Frustrated array of π junctions on the body-centred tetragonal lattice: moment bootstrap

On the infinite body-centred tetragonal lattice (square layers, each site above the centre of a square), each site has a phase θ and an integer charge n = −i∂/∂θ. A site has 4 in-plane bonds and 8 interlayer bonds. With θ_ij = θ_i − θ_j,
H = ½ Σ n_i² + 0.05 Σ_in-plane cos θ_ij + 0.1 Σ_interlayer cos θ_ij.
Bound the ground-state energy per site, e.

Bounds and proved ranges are rounded outwards (lower ends down, upper ends up). Gaps come from the rounded bounds.

A first lower bound is an uncertainty relation. Let C + iS = −0.05 Σ_in-plane exp i(θ − θ_j) − 0.1 Σ_interlayer exp i(θ − θ_j) around a site, so that C² + S² ≤ 1. For A = n − i(0.6)S, A†A ≥ 0 reads n² ≥ 0.6C − 0.36S². A site's energy is at least ½n² − ½C ≥ 0.18C² − 0.2C − 0.18, so e ≥ −53/225.

Trial states give the upper bounds −0.00480 from a mean-field product with |⟨exp iθ⟩| = 0.42; −0.00800 from a product of clusters of 4 sites.

The bootstrap works with the moments of a large periodic lattice's ground state, which stays a ground state when averaged over the space group, complex conjugation, the global phase and (θ, n) → (−θ, −n). Let 1 be a neighbour of site 0 across an in-plane bond and 2 be a neighbour across an interlayer bond, with a prime for another such neighbour, and average over the choices. Products are Weyl-ordered. Then
e = ½⟨n²⟩ + 0.1⟨cos(θ₀ − θ₁)⟩ + 0.4⟨cos(θ₀ − θ₂)⟩.
Minimizing this under constraints that the ground state obeys gives a lower bound. For any operators O, the matrix ⟨O†O′⟩ is positive (positivity), and ⟨[H, O]⟩ = 0 (stationarity). As no O can lower the energy, the matrix G(O, O′) = ½⟨O†[H, O′] + O′†[H, O]⟩ is positive too (stability). For example,
⟨[H, n₀ exp i(θ₀ − θ₁)]⟩ = 0.025 + 0.075⟨cos(θ₁ − θ₁′)⟩ + 0.4⟨cos(θ₁ − θ₂)⟩ − ⟨n₀n₁ cos(θ₀ − θ₁)⟩ + ⟨n₀² cos(θ₀ − θ₁)⟩ − 0.025⟨cos(2θ₀ − 2θ₁)⟩ − 0.075⟨cos(2θ₀ − θ₁ − θ₁′)⟩ − 0.4⟨cos(2θ₀ − θ₁ − θ₂)⟩ = 0
⟨[H, n₀ exp i(θ₀ − θ₂)]⟩ = 0.05 + 0.1⟨cos(θ₁ − θ₂)⟩ + 0.35⟨cos(θ₂ − θ₂′)⟩ − ⟨n₀n₂ cos(θ₀ − θ₂)⟩ + ⟨n₀² cos(θ₀ − θ₂)⟩ − 0.05⟨cos(2θ₀ − 2θ₂)⟩ − 0.1⟨cos(2θ₀ − θ₁ − θ₂)⟩ − 0.35⟨cos(2θ₀ − θ₂ − θ₂′)⟩ = 0
G(n, n) = −0.1⟨cos(θ₀ − θ₁)⟩ − 0.4⟨cos(θ₀ − θ₂)⟩
G(exp(iθ), exp(iθ)) = 1/2
G(n exp(iθ), n exp(iθ)) = 1/8 + (3/2)⟨n²⟩ − 0.1⟨cos(θ₀ − θ₁)⟩ − 0.4⟨cos(θ₀ − θ₂)⟩
G(exp(iθ), n exp(iθ)) = 1/4 + ⟨n²⟩

The first rung is positivity for the operators 1, n₀, and n_j and exp ±iθ_0j for the 12 neighbours j of site 0. Later rungs add stationarity and stability, which grow with the moments in use, and these groups of operators (not counting any that the first rung has):
phases (13 operators): exp iθ within one step
doubles (24 operators): exp 2iθ_ij on bonds at site 0
kicks (74 operators): exp iθ_i times 1, n_i, n_j or exp iθ_ij on the same bonds
currents (48 operators): n_i exp ±iθ_ij there
Each dual certificate is checked in interval arithmetic. Its residual is controlled by a priori bounds from ⟨n²⟩ ≤ 1.0, which holds because e is at most the energy of n = 0.

Each row keeps the earlier constraints. Where there was a choice, the first column shows the gap that each candidate would leave, and the best was taken. Gaps to −0.00800 are relative to the best trial state's gain over the state n = 0, which is 0.00800.
gap if added | added | moments | largest matrix | e ≥ | gap | seconds (other candidates excluded)
– | first rung | 28 | 38 | −0.07874 | 884% | 0.03
phases 884%, doubles 799%, kicks 407%, currents 413%, stationarity 884%, stability 884% | kicks | 101 | 74 | −0.04058 | 407% | 0.1
phases 407%, doubles 407%, currents 407%, stationarity 379%, stability 405% | stationarity | 101 | 74 | −0.03835 | 379% | 0.1
phases 379%, doubles 379%, currents 378%, stability 372% | stability | 688 | 74 | −0.03774 | 372% | 2
phases 372%, doubles 371%, currents 358% | currents | 688 | 86 | −0.03667 | 358% | 4
phases 358%, doubles 356% | doubles | 949 | 110 | −0.03647 | 356% | 7
– | phases | 949 | 110 | −0.03647 | 356% | 7
The last rung has 89 stationarity equations. Its gap is 375% without stationarity, 374% without stability, 371% without currents, 358% without doubles, 357% without kicks and still 356% without phases.

Some optimal moments of the first and last rungs follow. They are uncertified, and quantities at an optimum use their unrounded values. Extremizing a moment on the last rung, with the energy held below the best trial state's, proves a range for it. A dash marks a first-rung moment that isn't in e, or a range that wasn't calculated.
moment | first rung | last rung | proved range
⟨n²⟩ | 0.10 | 0.13 | 0.02 to 0.27
⟨cos(θ₀ − θ₁)⟩ | 0.19 | 0.18 | −0.20 to 0.42
⟨cos(θ₀ − θ₂)⟩ | −0.37 | −0.29 | −0.45 to −0.04
⟨n₀n₁⟩ | – | 0.003 | –
⟨cos(2θ₀ − 2θ₁)⟩ | – | 0.003 | –
At the last optimum, G(exp(iθ), n exp(iθ))² ≤ G(exp(iθ), exp(iθ)) G(n exp(iθ), n exp(iθ)) reads 0.376² ≤ 0.500 × 0.413. In all, −0.03647 ≤ e ≤ −0.00800. Fitted to the last rung's moments, the operator A ≈ n₀ + 0.026i Σ_in-plane sin θ_0j + 0.12i Σ_interlayer sin θ_0j + 0.0004i Σ_in-plane sin 2θ_0j + 0.0011i Σ_interlayer sin 2θ_0j has ⟨A†A⟩ = 0.00017 before rounding, against 0.13 for its first term alone, so its square is a nearly tight constraint.

With kicks, stationarity, stability, currents and doubles added, at other Josephson couplings:
factor | e ≥ | trial state's e | ⟨n²⟩
1/4 | −0.0015 | −0.0003 | 0.0023 to 0.0076
1/2 | −0.0066 | −0.0013 | 0.007 to 0.054
2 | −0.168 | −0.127 | 0.17 to 0.50
4 | −0.540 | −0.497 | 0.47 to 0.71